Bounds along a uniform stretch of C₃¹⁶⁺ (line)

Two electrons move in the continuum around fixed nuclei: C(1), C(2) and C(3) lie on a line in that order, with spacing R. In atomic units Ĥ = h₁ + h₂ + 1/r₁₂ + 90/R, with h = −∇²/2 − 6/r_C(1) − 6/r_C(2) − 6/r_C(3), and the last term of Ĥ is the Coulomb energy among the centres. A third electron is also added, with its own h and repulsions. The point group is D∞h, of whose rotations about the z axis only multiples of 45° are used to sort the states. Enclose the lowest singlet, triplet, doublet and quartet at R = 0.3, 0.5 and 1, and the two-electron levels between those sizes.

Bounds are rounded outwards (lower ones down, upper ones up), with a²L rounded down and the tangents' coefficients up. Gaps come from the printed numbers.

Certified lower bounds on the lowest few levels of h are:

R | 1σg | 1σu | 2σg | 2σu | 1πu
0.3 | −58.388 | −43.706 | −29.124 | −17.487 | −27.706
0.5 | −43.098 | −36.055 | −31.279 | −15.621 | −22.216
1 | −30.085 | −27.129 | −26.996 | −15.994 | −15.328

The electrons' repulsion is positive, so filling those levels gives a lower bound, called bare. Bazley's bound restores part of the repulsion, by the Cauchy–Schwarz inequality 1/r₁₂ ≥ (Q r₁₂ Q)⁻¹ on a set Q of orbital pairs. Correlated Gaussians give the upper bound. If that lies below Bazley's bound ρ on the next level of the same symmetry (or a later one, if several are treated together), their residual, weighted by the inverse kinetic energy, gives a third lower bound (Temple and Lehmann). The lowest singlet has no node and so is totally symmetric, while for other spins the lower bounds are taken over every symmetry and Gaussians are tried in the likeliest. The leading configurations' weights are uncertified. These first tables omit the Coulomb energy among the centres, and give in brackets the gap to the upper bound as a share of the trial function's mean electron repulsion W.

R | lowest singlet found | W | bare | Bazley | ρ | best enclosure
0.3 | ¹Σg⁺ (1σg)² over 99% | 3.913 | −116.776 | −112.987 (6.3%) | −85.14 | [−112.7386899, −112.7386660] (0.00061%)
0.5 | ¹Σg⁺ (1σg)² 99% | 2.990 | −86.196 | −83.274 (8.6%) | −71.98 | [−83.0169563, −83.0168817] (0.0025%)
1 | ¹Σg⁺ (1σg)² 76%, 1σg 2σg 22% | 2.371 | −60.170 | −57.253 (11%) | −55.73 | [−56.99679, −56.99576] (0.043%)

R | lowest triplet found | W | bare | Bazley | ρ | best enclosure
0.3 | ³Σu⁺ 1σg 1σu over 99% | 2.332 | −102.094 | −99.764 (1.5%) | −74.43 | [−99.7286315, −99.7285933] (0.0016%)
0.5 | ³Σu⁺ 1σg 1σu over 99% | 1.659 | −79.153 | −77.501 (3.4%) | −65.99 | [−77.4443890, −77.4443127] (0.0046%)
1 | ³Σu⁺ 1σg 1σu over 99% | 1.000 | −57.214 | −56.213 (3.9%) | −53.6 | [−56.174181, −56.173890] (0.029%)

R | lowest doublet found | W | bare | Bazley | ρ | best enclosure
0.3 | ²Σu⁺ | 9.258 | −160.482 | −151.391 (4.5%) | −127.57 | [−150.98333, −150.97632] (0.076%)
0.5 | ²Σu⁺ | 6.705 | −122.251 | −115.655 (6.5%) | −104.33 | [−115.334, −115.221] (1.7%)
1 | ²Σu⁺ | 3.782 | −87.299 | −82.458 (6.2%) | −81.18 | [−82.458, −82.223] (6.2%)

R | lowest quartet found | W | bare | Bazley | ρ | best enclosure
0.3 | ⁴Σu⁺ | 6.654 | −131.218 | −124.561 (1.7%) | −117.46 | [−124.4709, −124.4473] (0.35%)
0.5 | ⁴Σu⁺ | 4.917 | −110.432 | −105.630 (4.0%) | −92.66 | [−105.4526, −105.4318] (0.42%)
1 | ⁴Σu⁺ | 2.558 | −84.210 | −81.659 (2.4%) | −69.57 | [−81.598709, −81.597720] (0.039%)

R | triplet − singlet with Bazley's bounds | with the best
0.3 | [12.9746660, 13.2584067] | [13.0100345, 13.0100966]
0.5 | [5.5158817, 5.8296873] | [5.5724927, 5.5726436]
1 | [0.78276, 1.079110] | [0.821579, 0.822900]

Scaling lengths by R turns R²Ĥ into a kinetic energy plus R times a fixed potential, so for the total energy R²E is concave. At each size a, adding the centres' unrounded energy gives totals L ≤ E ≤ U. Chords of a²L bound R²E from below, and the trial function, of kinetic energy T, gives the tangent a²T + a(U − T)R from above. U is raised by 0.0001, which covers the rounding of T for R ≥ a/2.

a | singlet [L, U] | T | a²L | tangent | halfway to the next size
0.3 | [187.2613, 187.2615] | 46.5443 | 16.8535 | 4.1890 + 42.2152R | E(0.4) ∈ [128.4, 131.7]
0.5 | [96.9830, 96.9833] | 33.2930 | 24.2457 | 8.3233 + 31.8452R | E(0.75) ∈ [50.8, 57.3]
1 | [33.0032, 33.0044] | 31.4035 | 33.0032 | 31.4035 + 1.6009R | —

a | triplet [L, U] | T | a²L | tangent | halfway to the next size
0.3 | [200.2713, 200.2716] | 53.7209 | 18.0244 | 4.8349 + 43.9653R | E(0.4) ∈ [136.4, 140.0]
0.5 | [102.5556, 102.5558] | 37.7126 | 25.6389 | 9.4282 + 32.4216R | E(0.75) ∈ [52.8, 60.0]
1 | [33.8258, 33.8263] | 35.1864 | 33.8258 | 35.1864 − 1.3601R | —